Contact forces on a line: energy bounds for ABCD with masses 1 : 2 : 1 : 1

Particles on a continuous line, at zero total momentum, have H = Σpᵢ²/2mᵢ − Σgᵢⱼ δ(xᵢ − xⱼ), with ħ = 1, masses m_A = 1, m_B = 2, m_C = 1 and m_D = 1, and couplings g_AB = 3, g_AC = 3, g_AD = 4, g_BC = −1, g_BD = 3 and g_CD = −1. Bound the bottom E of the spectrum of ABCD, and test its stability.

Bounds given as decimals are rounded outwards (lower ones down, upper ones up), and decimal values of ε down. Percentages come from the printed numbers.

Pairs. If the kinetic energy is shared out as Σaᵢⱼpᵢⱼ², with pᵢⱼ conjugate to xᵢ − xⱼ, each attractive pair contributes at least −g²/4a. With μ the reduced mass, the naive a = 1/(6μ) drops the pairs' overall motion, and Hall and Post's a = (mᵢ + mⱼ)/(2μΣm) does not. Their optimized version also mixes spectators' momenta into each pᵢⱼ (particles are numbered alphabetically). Percentages are gaps to the best upper bound, relative to its size.
The attractive pairs AB, AC, AD and BD get a = (1/4, 1/3, 1/3, 1/4) and E ≥ −9 − 27/4 − 12 − 9 = −147/4 (160%), or a = (9/20, 2/5, 2/5, 9/20) and E ≥ −5 − 45/8 − 10 − 5 = −205/8 (81%). With p₁₂ = (p₁ − p₂)/2 + (1/49)p₃ − (3/49)p₄, p₁₃ = (p₁ − p₃)/2 + (87/268)p₂ + (91/268)p₄, p₁₄ = (p₁ − p₄)/2 + (1/112)p₂ + (13/112)p₃ and p₂₄ = (p₂ − p₄)/2 + (7/100)p₁ + (11/100)p₃, the shares can be a = (0.4739, 0.7864, 0.6729, 0.4840), rounded down, and E ≥ −18.21 (29%).

Orderings. Cut space into the orderings of the particles, and split each contact's g into shares y and y′ for the two orderings that meet there. In one ordering, give the particles numbers u that step up by y from left to right. Completing the squares |∂ᵢΨ + 2mᵢuᵢΨ|², with Σmu shifted to 0, absorbs those shares and leaves the energy ε = −2[Σmu² − (Σmu)²/Σm], so E ≥ min ε. One choice is y = g/2. Another is Barta's, 2mᵢuᵢ = −∂ᵢ ln ψ for ψ = exp(−Σκᵢⱼ|xᵢ − xⱼ|) with κ = μg, and then ε is ψ's local energy. Mirror images are counted together.
Here κ = 2 (AB), 3/2 (AC), 2 (AD), −2/3 (BC), 2 (BD) and −1/2 (CD).
ordering | ε for y = g/2 | 2mu from ψ | its ε
ABCD | −17/5 | −11/2, 2/3, 4/3, 7/2 | −89/4
ABDC | −53/5 | −11/2, 2/3, 9/2, 1/3 | −305/12
ACBD | −33/5 | −11/2, 8/3, −2/3, 7/2 | −299/12
ACDB | −9 | −11/2, 8/3, −1/2, 10/3 | −259/12
ADBC | −87/5 | −11/2, 1/2, 14/3, 1/3 | −83/4
ADCB | −22/5 | −11/2, 1/2, 5/3, 10/3 | −233/12
BACD | −77/5 | −10/3, −3/2, 4/3, 7/2 | −131/12
BADC | −107/5 | −10/3, −3/2, 9/2, 1/3 | −169/12
BCAD | −78/5 | −10/3, −5/3, 3/2, 7/2 | −137/12
BDAC | −39 | −10/3, 1/2, 5/2, 1/3 | −73/12
CABD | −117/5 | −1/3, −5/2, −2/3, 7/2 | −113/12
CBAD | −87/5 | −1/3, −14/3, 3/2, 7/2 | −51/4
Halving is limited by BDAC, where u = (0, 3/2, 7/2, 5) and E ≥ −2[79/2 − 10²/5] = −39 (176%). Barta's choice is limited by ABDC, and gives E ≥ −305/12 (80%).

Best shares. Maximizing min ε, with y + y′ ≥ g at each contact, is a convex problem, whose solution is rounded here. The last column compares its multipliers with the orderings' probabilities in the best one-term trial state, each rounded so that they add up to 1.
ordering | y | ε | probability
ABCD | 2.32, 0.65, 0.63 | −14.83 | 0.023 / 0.029
ABDC | 1.96, 1.87, −1.63 | −14.79 | 0.145 / 0.114
ACBD | 3.28, −1.65, 1.58 | −14.73 | 0.075 / 0.035
ACDB | 3.33, −1.95, 1.42 | −14.83 | 0.065 / 0.033
ADBC | 2.18, 1.13, −0.8 | −14.77 | 0.127 / 0.112
ADCB | 2.31, 0.95, −0.2 | −14.72 | 0.021 / 0.026
BACD | 0.68, 1.51, 0.81 | −14.74 | 0.022 / 0.032
BADC | 1.04, 2.25, −1.81 | −14.69 | 0.123 / 0.128
BCAD | −0.18, 1.49, 1.69 | −14.68 | 0.023 / 0.032
BDAC | 1.11, 1.75, −0.33 | −14.73 | 0.108 / 0.156
CABD | −0.28, 1.54, 1.89 | −14.74 | 0.136 / 0.168
CBAD | −0.82, 1.46, 1.82 | −14.76 | 0.132 / 0.135
So E ≥ −14.83, and with six decimals in y, E ≥ −14.75 (4.4%, 0.1 s).

Upper bounds. The state exp(−Σ c × gap between neighbours) is continuous if each rate c depends only on the two groups that the gap separates, and an ordering then has weight Π1/c, as does its mirror image.
Barta's ψ has c = 11/2 (A|BCD), 10/3 (B|ACD), 1/3 (C|ABD), 7/2 (D|ABC), 29/6 (AB|CD), 17/6 (AC|BD) and 5 (AD|BC), and the weighted mean of its ε gives E ≤ −12.70. Rates (4.7, 4.2, 0.99, 3.9, 4.9, 4, 5) give −13.88, and a sum of six such terms gives −14.13 (6.9 s).

Result. The same method bounds the fragments, whose energies are the break-up thresholds. For the whole cluster, −14.75 ≤ E ≤ −14.13. The thresholds obey E(ABD) ≥ −13.41, E(ACD) ≥ −5.94, E(BD) + E(AC) ≥ −5.25 and E(ABC) ≥ −5.09, and the rest are no lower than the last, so ABCD is stable by at least 0.72.